Handy–Bessis bounds for the well x⁶ − 2x⁵ + 2x⁴ − 0.1x³ − 2x

A particle on the whole line has H = ½p² + V, with V = x⁶ − 2x⁵ + 2x⁴ − 0.1x³ − 2x and ħ = m = 1. Bound the lowest level, E₀.

Bounds, including derived ones, are rounded outwards (lower ones down, upper ones up). Widths come from the printed numbers.

The lowest state has no node, so μₜ = ∫xᵗψ dx are the moments of a positive measure. For a test function h, (H − E)h = R with
  R = −0.5h″ + (x⁶ − 2x⁵ + 2x⁴ − 0.1x³ − 2x − E)h.
At E = E₀, ∫Rψ dx = 0. Taking h = xᵗ gives
  μₜ₊₆ − 2μₜ₊₅ + 2μₜ₊₄ − 0.1μₜ₊₃ − 2μₜ₊₁ − Eμₜ − 0.5t(t − 1)μₜ₋₂ = 0
With μ₀ = 1, in terms of E, μ₁, μ₂, μ₃, μ₄ and μ₅,
  μ₆ = E + 2μ₁ + 0.1μ₃ − 2μ₄ + 2μ₅
  μ₇ = 2E + 4μ₁ + Eμ₁ + 2μ₂ + 0.2μ₃ − 3.9μ₄ + 2μ₅
  μ₈ = 1 + 2E + 4μ₁ + 2Eμ₁ + 4μ₂ + Eμ₂ + 2.2μ₃ − 3.8μ₄ + 0.1μ₅
  μ₉ = 2 + 0.1E + 3.2μ₁ + 2Eμ₁ + 4μ₂ + 2Eμ₂ + 4.01μ₃ + Eμ₃ + 2μ₄ − 3.6μ₅

Their Hankel matrix must be positive. For instance,
  μ₄μ₆ − μ₅² = Eμ₄ + 2μ₁μ₄ + 0.1μ₃μ₄ − 2μ₄² + 2μ₄μ₅ − μ₅² ≥ 0
Where that fails, some h has R > 0, which the integral above forbids at E₀. At E = −0.7,
  h = x⁴ − 3x³ + 2x + 5
  h″ = 12x² − 18x
  R = x¹⁰ − 5x⁹ + 8x⁸ − 4.1x⁷ + 1.3x⁶ − 8x⁵ + 16.5x⁴ − 2.6x³ − 10x² + 0.4x + 3.5
R is positive, with minimum 0.47 at x ≈ 0.831. As h > 0 too, the local energy E + R/h exceeds E, and E₀ > −0.7 (Barta).
At E = 0.8,
  h = x⁶ − 4x⁵ + 10x³ + 6x² − 15x − 8
  h″ = 30x⁴ − 80x³ + 60x + 12
  R = x¹² − 6x¹¹ + 10x¹⁰ + 1.9x⁹ − 13.6x⁸ − 9x⁷ + 40.2x⁶ − 11.4x⁵ − 49.5x⁴ + 20.8x³ + 25.2x² − 2x + 0.4
R is positive, with minimum 0.36 at x ≈ 0.0381. Here h changes sign at x ≈ −0.507 and 1.67. Kept only where h < 0, so that hR < 0, the test function is a trial state of energy below E, so E₀ < 0.8.
The table has the best bounds found as more moments are used, each with an exactly checked h. Diagonalization guides the search for E. The interval's width is relative to the first excitation energy, E₁ − E₀ ≈ 2.45.

moments up to | matrix size | E₀ | width | seconds
x⁶ | 4 | ≥ −1.3 | — | 0.02
x⁸ | 5 | ≥ −1.3 | — | 0.02
x¹⁰ | 6 | ≥ −0.5 | — | 0.03
x¹² | 7 | [−0.16, 0.58] | 0.30 | 0.04
x¹⁴ | 8 | [−0.07, 0.16] | 0.094 | 0.05
x¹⁶ | 9 | [0.085, 0.146] | 0.025 | 0.06
x²⁰ | 11 | [0.089, 0.0980] | 0.0037 | 0.09
x²⁴ | 13 | [0.0952, 0.0967] | 6.1×10⁻⁴ | 0.1
x²⁸ | 15 | [0.095750, 0.09589] | 5.7×10⁻⁵ | 0.2
x³² | 17 | [0.095776, 0.0957948] | 7.7×10⁻⁶ | 0.3
x⁴⁰ | 21 | [0.09579094, 0.09579119] | 1.0×10⁻⁷ | 0.5

Any positive factor may multiply both the measure and the test function, which changes the recursion. With moments up to x¹⁴, and factors scaled to the diagonalized state's size:

factor | E₀ | width
exp(−0.2x²) | [−0.02, 0.127] | 0.060
exp(−0.5x²) | [0.064, 0.17] | 0.043
exp(−x²) | [0.053, 0.16] | 0.044
exp(−0.1x⁴) | [0.069, 0.125] | 0.023
exp(−0.2x⁴) | [0.068, 0.138] | 0.029
exp(−0.6x⁴) | ≤ 0.29 | —

With the factor exp(−0.1x⁴),
  R = −0.5h″ + 0.4x³h′ + (0.92x⁶ − 2x⁵ + 2x⁴ − 0.1x³ + 0.6x² − 2x − E)h
  0.92μₜ₊₆ − 2μₜ₊₅ + 2μₜ₊₄ − 0.1μₜ₊₃ + 0.2(2t + 3)μₜ₊₂ − 2μₜ₊₁ − Eμₜ − 0.5t(t − 1)μₜ₋₂ = 0
At E = 0.06,
  h = x⁸ − 7x⁷ + 10x⁶ + 24x⁵ − 26x⁴ − 82x³ − 10x² + 129.6x + 113
  h′ = 8x⁷ − 49x⁶ + 60x⁵ + 120x⁴ − 104x³ − 246x² − 20x + 129.6
  h″ = 56x⁶ − 294x⁵ + 300x⁴ + 480x³ − 312x² − 492x − 20
  R = 0.92x¹⁴ − 8.44x¹³ + 25.2x¹² − 12.02x¹¹ − 47.42x¹⁰ − 2.24x⁹ + 144.34x⁸ + 20.652x⁷ − 300.84x⁶ + 84.16x⁵ + 214.6x⁴ − 96.78x³ − 34.8x² + 12.224x + 3.22
R is positive, with minimum 0.14 at x ≈ 0.606. Also h > 0, so E₀ > 0.06.
At E = 0.14,
  h = x⁸ + 2x⁷ − 10x⁶ − 30x⁵ + 33x⁴ + 135x³ + 23x² − 227x − 176
  h′ = 8x⁷ + 14x⁶ − 60x⁵ − 150x⁴ + 132x³ + 405x² + 46x − 227
  h″ = 56x⁶ + 84x⁵ − 300x⁴ − 600x³ + 396x² + 810x + 46
  R = 0.92x¹⁴ − 0.16x¹³ − 11.2x¹² − 3.7x¹¹ + 73.96x¹⁰ + 4x⁹ − 213.98x⁸ − 46.42x⁷ + 430.58x⁶ + 34.9x⁵ − 421.72x⁴ + 25.7x³ + 147.18x² − 21.22x + 1.64
R is positive, with minimum 0.45 at x ≈ 1.01. Here h changes sign at x ≈ −1.11 and 2.12, so E₀ < 0.14.

moments up to | E₀ with this factor | width | seconds
x⁶ | ≥ −0.9 | — | 0.02
x⁸ | [−0.9, 6.3] | 2.9 | 0.04
x¹⁰ | [−0.21, 1.3] | 0.62 | 0.04
x¹² | [−0.01, 0.25] | 0.11 | 0.05
x¹⁴ | [0.069, 0.125] | 0.023 | 0.05
x¹⁶ | [0.082, 0.106] | 0.0098 | 0.06
x²⁰ | [0.0945, 0.0970] | 0.0010 | 0.1
x²⁴ | [0.095741, 0.09588] | 5.7×10⁻⁵ | 0.2
x²⁸ | [0.095782, 0.095799] | 6.9×10⁻⁶ | 0.2
x³² | [0.09579077, 0.09579152] | 3.1×10⁻⁷ | 0.3

Together, these bounds put E₀ in [0.09579094, 0.09579119].

Perturbation theory about the oscillator 2x², whose lowest state is exp(−x²), multiplies that state by 1 + h₁ + h₂ + …, with
  h₁ = (1464x − 105x² + 336x³ − 390x⁴ + 192x⁵ − 80x⁶)/960
Its partial sums, of the terms as rounded, compare with the best bounds on E₀ as follows.

order | energy term | sum | (sum − nearer bound)/(E₁ − E₀)
0 and 1 | 71/64 ≈ 1.11 | 1.11 | 0.41
2 | ≈ −3.26 | −2.15 | −0.92
3 | ≈ 27.40 | 25.25 | 10

Let E* be the lowest level for V = x⁶ − x⁵ + 2x⁴ − 0.1x³ − 2x. With test functions exp(−0.1x⁴) h,
  R = −0.5h″ + 0.4x³h′ + (0.92x⁶ − x⁵ + 2x⁴ − 0.1x³ + 0.6x² − 2x − E)h
  0.92μₜ₊₆ − μₜ₊₅ + 2μₜ₊₄ − 0.1μₜ₊₃ + 0.2(2t + 3)μₜ₊₂ − 2μₜ₊₁ − Eμₜ − 0.5t(t − 1)μₜ₋₂ = 0
  μ₆ = (50E + 100μ₁ − 30μ₂ + 5μ₃ − 100μ₄ + 50μ₅)/46
  μ₇ = (1250E + 2500μ₁ + 1150Eμ₁ + 1550μ₂ − 1025μ₃ − 2385μ₄ − 1050μ₅)/1058
  μ₈ = (26450 − 26250E − 52500μ₁ + 28750Eμ₁ + 73250μ₂ + 26450Eμ₂ + 21525μ₃ + 18345μ₄ − 81105μ₅)/24334
At E = −0.2,
  h = x⁴ − 2x³ − 2x² + 2x + 5
  h′ = 4x³ − 6x² − 4x + 2
  h″ = 12x² − 12x − 4
  R = 0.92x¹⁰ − 2.84x⁹ + 2.16x⁸ − 0.26x⁷ + x⁶ − 6.4x⁵ + 11.2x⁴ + 5.1x³ − 7.4x² − 3.6x + 3
R is positive, with minimum 0.27 at x ≈ 0.631. Also h > 0, so E* > −0.2.
At E = 0.9,
  h = x⁶ − 3x⁵ − 4x⁴ + 12x³ + 13x² − 15x − 16
  h′ = 6x⁵ − 15x⁴ − 16x³ + 36x² + 26x − 15
  h″ = 30x⁴ − 60x³ − 48x² + 72x + 26
  R = 0.92x¹² − 3.76x¹¹ + 1.32x¹⁰ + 8.94x⁹ − 4.74x⁸ − 12.2x⁷ + 21.38x⁶ + 17x⁵ − 47.7x⁴ − 20.2x³ + 32.7x² + 9.5x + 1.4
R is positive, with minimum 0.75 at x ≈ −0.136. Here h changes sign at x ≈ −1.00 and 1.52, so E* < 0.9.
Moments up to x³² put E* in [0.45400775, 0.45400821], and E* − E₀ in [0.35821656, 0.35821727].